Three spinless fermions in a harmonic trap with a barrier, in one dimension

Three spinless fermions (ħ = m = 1) move in the continuum on the whole line, in the potential v(x) = 0.5x² + 5 exp(−(x − 0.25)²/0.25). They have the softened dipolar repulsion w(r) = 2/(r² + 0.5625)^(3/2). E is the lowest level, and E′ the second level.

Bounds, including those on orbital energies and Onsager's cost, are rounded outwards (lower ones down, upper ones up). Gaps come from the printed numbers.

Cutting the line at ±6 with Neumann conditions can only lower E, and v ≥ 18.000 outside. With one, two or three particles out there, their repulsion dropped and the rest bounded as below, the energy is at least 3.717 + 18.000 = 21.717, 1.457 + 2 × 18.000 = 37.457 or 3 × 18.000 = 54.000. So a lower bound for |x| < 6 holds on the whole line, up to 21.717.

Inside the cuts, orbitals 1 to 6 have energies of at least 1.457, 2.087, 3.288, 4.133, 5.079, 6.048. Dropping w gives E ≥ 1.457 + 2.087 + 3.288 = 6.832.

Onsager: w is positive definite, so the three particles with countercharges 0.5, 0.7 and 0.7 at −2, −0.75 and 1.5 have energy ≥ 0, self-terms included. In place of their repulsion, v gains 0.5w(|x + 2|) + 0.7w(|x + 0.75|) + 0.7w(|x − 1.5|), at a cost of ½(3 + 0.5² + 0.7² + 0.7²)w(0) + 0.35w(1.25) + 0.49w(2.25) + 0.35w(3.5) ≤ 10.342. The new levels inside the cuts give E ≥ 4.314 + 4.493 + 5.299 − 10.342 = 3.764, worse than dropping w.

A preliminary trial state gives E ≤ 8.07. Bazley's inequality w ≥ P[P(w + c)⁻¹P]⁻¹P − c holds for any projection P and shift c > 0. If P keeps the orbital products with energy under the cutoff 8.07 + 3c, all others stay at or above 8.07, and a finite matrix gives the bound. Projected singly, the pairs in the orbitals (1,2,3), even or odd under exchange, would trade means for harmonic means:
pair | number | ⟨w⟩ | 1/⟨1/(w + 0.15)⟩ − 0.15
(1,2) odd | 1 | 0.256 − 0.065 ≈ 0.191 | 0.128
(1,3) odd | 1 | 1.702 − 0.710 ≈ 0.992 | 0.521
(2,3) odd | 1 | 0.315 − 0.079 ≈ 0.236 | 0.103
First order is about 6.832 + 0.191 + 0.992 + 0.236 ≈ 8.251. The cutoff 8.52 keeps two states and gives 7.671. The best trial state's main configurations in the first eight orbitals have these uncertified weights.
orbitals | energy | in that matrix's lowest state | in the best trial state
(1,2,3) | 1.457 + 2.087 + 3.288 = 6.832 | 0.9963 | 0.9322
(1,2,5) | 1.457 + 2.087 + 5.079 = 8.623 | left out | 0.0331
(1,3,4) | 1.457 + 3.288 + 4.133 = 8.878 | left out | 0.0096
(2,3,5) | 2.087 + 3.288 + 5.079 = 10.454 | left out | 0.0088
(1,2,4) | 1.457 + 2.087 + 4.133 = 7.677 | 0.0037 | 0.0046
(1,2,6) | 1.457 + 2.087 + 6.048 = 9.592 | left out | 0.0022
(2,3,4) | 2.087 + 3.288 + 4.133 = 9.508 | left out | 0.0017
all others | – | under 0.0005 | 0.0078

Rayleigh–Ritz with walls at ±6 gives upper bounds, and gaps are relative to w's effect, 1.23.
c | cutoff | Neumann states | lower | upper | gap | time
0.15 | 8.52 | 2 | 7.67 | 8.25 | 47% | 20 ms
0.7 | 10.17 | 7 | 7.88 | 8.15 | 22% | 30 ms
1.5 | 12.57 | 21 | 8.016 | 8.082 | 5.4% | 30 ms
3 | 17.07 | 71 | 8.049 | 8.064 | 1.2% | 30 ms
5 | 23.07 | 228 | 8.0569 | 8.0599 | 0.24% | 60 ms
10 | 38.07 | 1119 | 8.05881 | 8.05900 | 0.015% | 0.54 s
At the fixed cutoff 23.07, c = 0.25 gives 8.0464, c = 2.5 gives 8.0551, c = 5 gives 8.0569 and c = 5.5 gives only the omitted states' 23.07 − 3 × 5.5 = 6.57. Altogether 8.05881 ≤ E ≤ 8.05900.

The same method encloses the other states.
state | bound without w (inside the cuts) | main orbitals and weight | lower | upper | minus E
second level | 7.677 | (1,2,4), 93% | 8.95259 | 8.95282 | [0.89359, 0.89401]
third level | 8.623 | (1,2,5), 86% | 9.81150 | 9.81173 | [1.75250, 1.75292]

Other repulsions give:
w | E | E′ − E
0.2/(r² + 0.5625)^(3/2) | [6.97352, 6.97357] | [0.84883, 0.84894]
0.5/(r² + 0.5625)^(3/2) | [7.17509, 7.17531] | [0.85583, 0.85628]
1/(r² + 0.5625)^(3/2) | [7.49129, 7.49183] | [0.86787, 0.86901]
3/(r² + 0.5625)^(3/2) | [8.55257, 8.55333] | [0.91751, 0.91917]